Relaxation rate of a facilitated spin chain with a softened constraint

In equilibrium the sites of an infinite chain independently hold 0 or 1, with probabilities 1/4 and 3/4. Site i is redrawn at rate 1 if all of {i − 1, i + 1, i + 2} are 1, and at rate 1/10 otherwise. Bound the generator's gap Δ.

All bounds are rounded outwards (lower ones down, upper ones up). The percentage width comes from the printed bounds, as does the percentage after “at least”, which is rounded down.

Minus the generator is H = Σhᵢ, where hᵢ = g(1 − average over site i), and the rate g depends on the context, which is written with a dot for that site. Comparison with independent sites gives Δ ≥ 1/10.

On 2 free sites (in parentheses) between fixed ones, the nonzero blocks of H are
0(00,01,10,11)00 (and 4 more with this spectrum): [[6,−3,−3,0], [−1,4,0,−3], [−1,0,4,−3], [0,−1,−1,2]]/40, eigenvalues 0, 1/10 (×2), 1/5
0(00,01,10,11)11 (and 1 more with this spectrum): [[6,−3,−3,0], [−1,4,0,−3], [−1,0,31,−30], [0,−1,−10,11]]/40, characteristic polynomial x(10x − 1)(400x² − 480x + 71), eigenvalues 0, 1/10, (12 − √73)/20, (12 + √73)/20
1(00,01,10,11)11: [[6,−3,−3,0], [−1,31,0,−30], [−1,0,31,−30], [0,−10,−10,20]]/40, characteristic polynomial x(40x − 31)(40x² − 57x + 8), eigenvalues 0, (57 − √1969)/80, 31/40, (57 + √1969)/80

On 3 free sites, the slowest blocks of H are
0(000,001,010,011,100,101,110,111)00 (and 1 more with this spectrum): [[9,−3,−3,0,−3,0,0,0], [−1,7,0,−3,0,−3,0,0], [−1,0,7,−3,0,0,−3,0], [0,−1,−1,5,0,0,0,−3], [−1,0,0,0,7,−3,−3,0], [0,−1,0,0,−1,5,0,−3], [0,0,−1,0,−1,0,5,−3], [0,0,0,−1,0,−1,−1,3]]/40, eigenvalues 0, 1/10 (×3), 1/5 (×3), 3/10
0(000,001,010,011,100,101,110,111)10 (and 2 more with this spectrum): [[9,−3,−3,0,−3,0,0,0], [−1,7,0,−3,0,−3,0,0], [−1,0,7,−3,0,0,−3,0], [0,−1,−1,5,0,0,0,−3], [−1,0,0,0,7,−3,−3,0], [0,−1,0,0,−1,32,0,−30], [0,0,−1,0,−1,0,5,−3], [0,0,0,−1,0,−10,−1,12]]/40, characteristic polynomial x(10x − 1)²(5x − 1)²(8000x³ − 12000x² + 4120x − 381), eigenvalues 0, 1/10 (×2), 0.156, 1/5 (×2), 0.290, …

A short certificate, checked exactly, is M = 0.45{h₁,h₂} + 0.55{h₂,h₃} + {h₁,h₃} + ΣᵢΣ_P aᵢ(P) g(P) Pᵢ ≥ 0, where h = Σg(P) P, with one projector P for each context:
context | g | a₁, a₂, a₃ | g − Σa
0·00 | 1/10 | 0, −0.05, 0.04 | 0.11
0·01 | 1/10 | −0.03, 0, 0.02 | 0.11
0·10 | 1/10 | 0, 0.03, −0.04 | 0.11
0·11 | 1/10 | 0.02, 0.06, −0.09 | 0.11
1·00 | 1/10 | 0.03, −0.04, 0 | 0.11
1·01 | 1/10 | −0.08, 0.06, 0.01 | 0.11
1·10 | 1/10 | −0.09, 0.05, 0.03 | 0.11
1·11 | 1 | 0.5, 0.1, 0.29 | 0.11
The anticommutators have total weight 1 at each distance up to 2, as in H², and farther terms commute and have products ≥ 0. So the translates of M add up to at most H² − 0.11H, and Δ ≥ 0.11.

Upper bounds. A test function Σₓe^(ikx)uₓ gives Δ ≤ f/S, its Dirichlet form over its variance, per site. Below, [w] is 1 where the string w occurs and 0 elsewhere. For u = [00] at k = 0, f sums probability × rate × |change|² over one direction of each move that contributes: 0(1→0)0 3/64 × 1/40 × 4; 0(1→0)1 9/64 × 1/40 × 1; 1(1→0)0 9/64 × 1/40 × 1. S is the Fourier sum of the covariances at all distances, and both come from unrounded values. The best few distinct bounds from each length of string, with k the best multiple of π/2 or π/3 for each u:
u | mean | covariance at distance 0, 1, … | k | S | f | Δ ≤
[0] | 1/4 | 3/16 | 0 | 3/16 | 921/10240 | 307/640
[00] | 1/16 | 15/256, 3/256 | 0 | 21/256 | 3/256 | 1/7
[11] | 9/16 | 63/256, 27/256 | π | 9/256 | 9/1280 | 1/5
[000] | 1/64 | 63/4096, 15/4096, 3/4096 | 0 | 99/4096 | 99/20480 | 1/5
[001] | 3/64 | 183/4096, −9/4096, −9/4096 | 0 | 147/4096 | 123/20480 | 41/245
[1100] | 9/256 | 0.0339, −81/65536, −81/65536, −81/65536 | π/3 | 0.0364 | 0.00662 | 0.182
[11001] | 27/1024 | 0.0257, −0.000695, −0.000695, −0.000695, … | π/2 | 0.0275 | 0.00598 | 0.218
[110100] | 27/4096 | 0.00655, −0.0000435, −0.0000435, −0.0000435, … | 2π/3 | 0.006635 | 0.001936 | 0.292
Optimizing u on 2, 3, 7, 9 sites (2, 4, 64, 256 parameters, 0.7 s) gives Δ ≤ 0.1402, 0.1386, 0.137518, 0.137511 at k = 0.

Lower bounds. Let εₘ be the least nonzero level of m consecutive terms with the worst fixed boundary. Terms more than 2 apart commute, so their products are ≥ 0, and ‖h‖ ≤ 1. Squaring the block and adding its translates, as Knabe did, then gives Δ ≥ (mεₘ − 2²)/(m − 2), which no length below makes positive. More flexibly, a semidefinite program makes Σᵢⱼhᵢhⱼ/(m − |i − j|) − γΣhᵢ/m + Y⊗1 − 1⊗Y ≥ 0 on the block, where Y acts on the excited states of m − 1 terms, within each class of strings that they connect. Over all translates Y cancels and only distant products are missing, so H² ≥ γH and Δ ≥ γ.
m | largest matrix | εₘ ≥ | that boundary | unknowns in Y | γ | seconds
3 | 8 | 1/10 | 0…00 | 48 | 0.1315 | 0.07
4 | 16 | 1/10 | 0…00 | 224 | 0.1359 | 0.1
5 | 32 | 1/10 | 0…00 | 960 | 0.13737 | 0.7
6 | 64 | 1/10 | 0…00 | 3968 | 0.137463 | 16
7 | 128 | 0.099999 | 0…00 | – | not run | 0.1
8 | 256 | 0.099999 | 0…00 | – | not run | 0.5

What mattered at m = 5. Each version of that inequality is limited by a worst block state (uncertified), whose products at distance 0, 1, … add up to about the best γ, in units of its energy. With Y = 0 it has 28.6, ≈0, ≈0, 28.6, 42.8% of its energy on successive terms (averaged over degenerate states), whereas Y forces equal shares.
version | % of its energy in the leading contexts | products by distance | γ
Y = 0 | 1·10: 27, 0·11: 16, 1·00: 16, 0·10: 14, the rest: 27 | 0.1000, ≈0, ≈0, ≈0, ≈0 | 0.0999
no products beyond distance 2 | 1·01: 25, 0·11: 23, 0·01: 22, 0·10: 9, the rest: 21 | 0.129, 0.016, −0.011 | 0.1345
full | 1·01: 26, 0·01: 24, 0·11: 24, 0·10: 9, the rest: 17 | 0.124, 0.020, −0.008, 0.001, 0.0004 | 0.13737

So 0.137463 ≤ Δ ≤ 0.137511, a width of 0.035% of the upper bound. The level ε₈ ≤ 0.100001, with 28.6, ≈0, ≈0, ≈0, ≈0, ≈0, 28.6, 42.8% of its energy on successive terms (averaged over its degenerate states), lies at least 27% below Δ: the ends put it inside the bulk gap.